Bottom of the lowest band, from local energies, in a one-dimensional lattice without a centre of inversion

A particle in the infinite continuum has H = −∇² + V, where

V = 0.8 C₁ + C₂ + 0.8 C₃ + 0.6 C₄
C₁ = cos 2x
C₂ = sin 2x
C₃ = cos 3x
C₄ = sin 3x

Here x is the position times the lattice's wave number b, and energies are in units of ħ²b²/2m. Bound the least energy E₀, which is measured from V's mean.

Bounds are rounded outwards (lower ones down, upper ones up). Percentages come from the printed numbers.

Term by term V ≥ −(0.8×1 + 1×1 + 0.8×1 + 0.6×1) = −3.2, and subdividing the cell proves V ≥ v = −2.15. To improve on E₀ ≥ −2.15, write H = (∇ + ∇S)†·(∇ + ∇S) + ε, with S real and periodic. Here ε = V + ∇²S − |∇S|² is the local energy of exp(−S). The first term is nonnegative and annihilates exp(−S), so min ε ≤ E₀ ≤ max ε (Barta).

Build S from C₁, C₂, C₃ and C₄. Each symmetrized wave C below has −∇²C = tC, so its coefficient in ∇Cᵢ·∇Cⱼ is that in CᵢCⱼ times (tᵢ + tⱼ − t)/2.

wave | t | size at most
C₁ | 4 | 1
C₂ | 4 | 1
C₃ | 9 | 1
C₄ | 9 | 1
C₅ = cos x | 1 | 1
C₆ = sin x | 1 | 1
C₇ = cos 4x | 16 | 1
C₈ = sin 4x | 16 | 1
C₉ = cos 5x | 25 | 1
C₁₀ = sin 5x | 25 | 1
C₁₁ = cos 6x | 36 | 1
C₁₂ = sin 6x | 36 | 1

C₁² = 1/2 + (1/2) C₇, so |∇C₁|² = 2 − 2 C₇
C₁C₂ = (1/2) C₈, so ∇C₁·∇C₂ = −2 C₈
C₁C₃ = (1/2) C₅ + (1/2) C₉, so ∇C₁·∇C₃ = 3 C₅ − 3 C₉
C₁C₄ = (1/2) C₆ + (1/2) C₁₀, so ∇C₁·∇C₄ = 3 C₆ − 3 C₁₀
C₂² = 1/2 − (1/2) C₇, so |∇C₂|² = 2 + 2 C₇
C₂C₃ = −(1/2) C₆ + (1/2) C₁₀, so ∇C₂·∇C₃ = −3 C₆ − 3 C₁₀
C₂C₄ = (1/2) C₅ − (1/2) C₉, so ∇C₂·∇C₄ = 3 C₅ + 3 C₉
C₃² = 1/2 + (1/2) C₁₁, so |∇C₃|² = 9/2 − (9/2) C₁₁
C₃C₄ = (1/2) C₁₂, so ∇C₃·∇C₄ = −(9/2) C₁₂
C₄² = 1/2 − (1/2) C₁₁, so |∇C₄|² = 9/2 + (9/2) C₁₁

For S = s₁C₁ + s₂C₂ + s₃C₃ + s₄C₄, ε has mean −2 s₁² − 2 s₂² − 4.5 s₃² − 4.5 s₄², and its terms include C₁ times 0.8 − 4 s₁, C₂ times 1 − 4 s₂, C₃ times 0.8 − 9 s₃ and C₄ times 0.6 − 9 s₄.

The coefficients 0.2, 0.25, 4/45 and 1/15 would make ∇²S cancel V. Tuned for a term-by-term estimate, S = 0.2 C₁ + 0.25 C₂ + 0.088 C₃ + 0.067 C₄ gives
ε = −0.2600485 + 0.008 C₃ − 0.003 C₄ − 0.2061 C₅ + 0.0516 C₆ − 0.045 C₇ + 0.2 C₈ + 0.0051 C₉ + 0.2124 C₁₀ + 0.0146475 C₁₁ + 0.053064 C₁₂.
The waves add up to at most 0.7990 in size, so E₀ ≥ −1.060.

Tuned for the true minimum, S = 0.14 C₁ + 0.2 C₂ + 0.069 C₃ + 0.055 C₄ gives
ε = −0.154237 + 0.24 C₁ + 0.2 C₂ + 0.179 C₃ + 0.105 C₄ − 0.12396 C₅ + 0.0366 C₆ − 0.0408 C₇ + 0.112 C₈ − 0.00804 C₉ + 0.129 C₁₀ + 0.007812 C₁₁ + 0.034155 C₁₂.
Subdivision proves −0.588 ≤ ε ≤ 0.50 everywhere.

Since min ε is concave in S, it can be maximized numerically, and then proved by subdivision. The listed waves join S in order of their terms' sizes in the last ε above. The shortfall is measured from the upper end of −0.276102 ≤ E₀ ≤ −0.276101, which Ritz's method and a Schur complement give in 53 fully symmetric functions (the ground state is positive, so it has that symmetry).

waves in S | rounded coefficients of C₁, C₂, C₃, C₄ | E₀ ≥ | relative shortfall | time
C₁, C₂, C₃ and C₄ | 0.14, 0.21, 0.068, 0.055 | −0.578 | 109% | 13 ms
+ C₅, C₁₀ | 0.18, 0.23, 0.074, 0.061 | −0.402 | 46% | 13 ms
+ C₆, C₇, C₈ | 0.19, 0.24, 0.066, 0.056 | −0.313 | 13% | 24 ms
+ C₉, C₁₁, C₁₂ | 0.19, 0.24, 0.067, 0.059 | −0.301 | 9.0% | 26 ms
+ 12 more from the previous row's ε | 0.20, 0.25, 0.068, 0.062 | −0.27631 | 0.076% | 60 ms

Second-order perturbation theory gives −0.8²×(1/2)/4 − 1²×(1/2)/4 − 0.8²×(1/2)/9 − 0.6²×(1/2)/9 ≈ −0.2606, which is provably too high, by about 5.6% of |E₀|.

Scale V by λ, and compare the first row's bound and relative shortfall with those of the Schur complement on the 7 functions of least t, which lowers λV among the rest to a floor proved afresh for each λ. Barta's bounds use the unrounded coefficients.

λ | E₀ at most | floor of λV | rounded coefficients in S | Barta | Schur
0.25 | −0.01633848 | −0.537 | 0.048, 0.061, 0.021, 0.017 | −0.0464 (184%) | −0.01633876 (0.0017%)
1 | −0.276101 | −2.15 | 0.14, 0.21, 0.068, 0.055 | −0.578 (109%) | −0.27661 (0.18%)
4 | −3.92 | −8.58 | 0.31, 0.58, 0.16, 0.12 | −4.51 (15%) | −4.15 (5.9%)
16 | −24.46 | −34.4 | 0.60, 1.5, 0.32, 0.18 | −25.07 (2.5%) | −31.2 (28%)

Barta's bound is the higher only at λ = 16.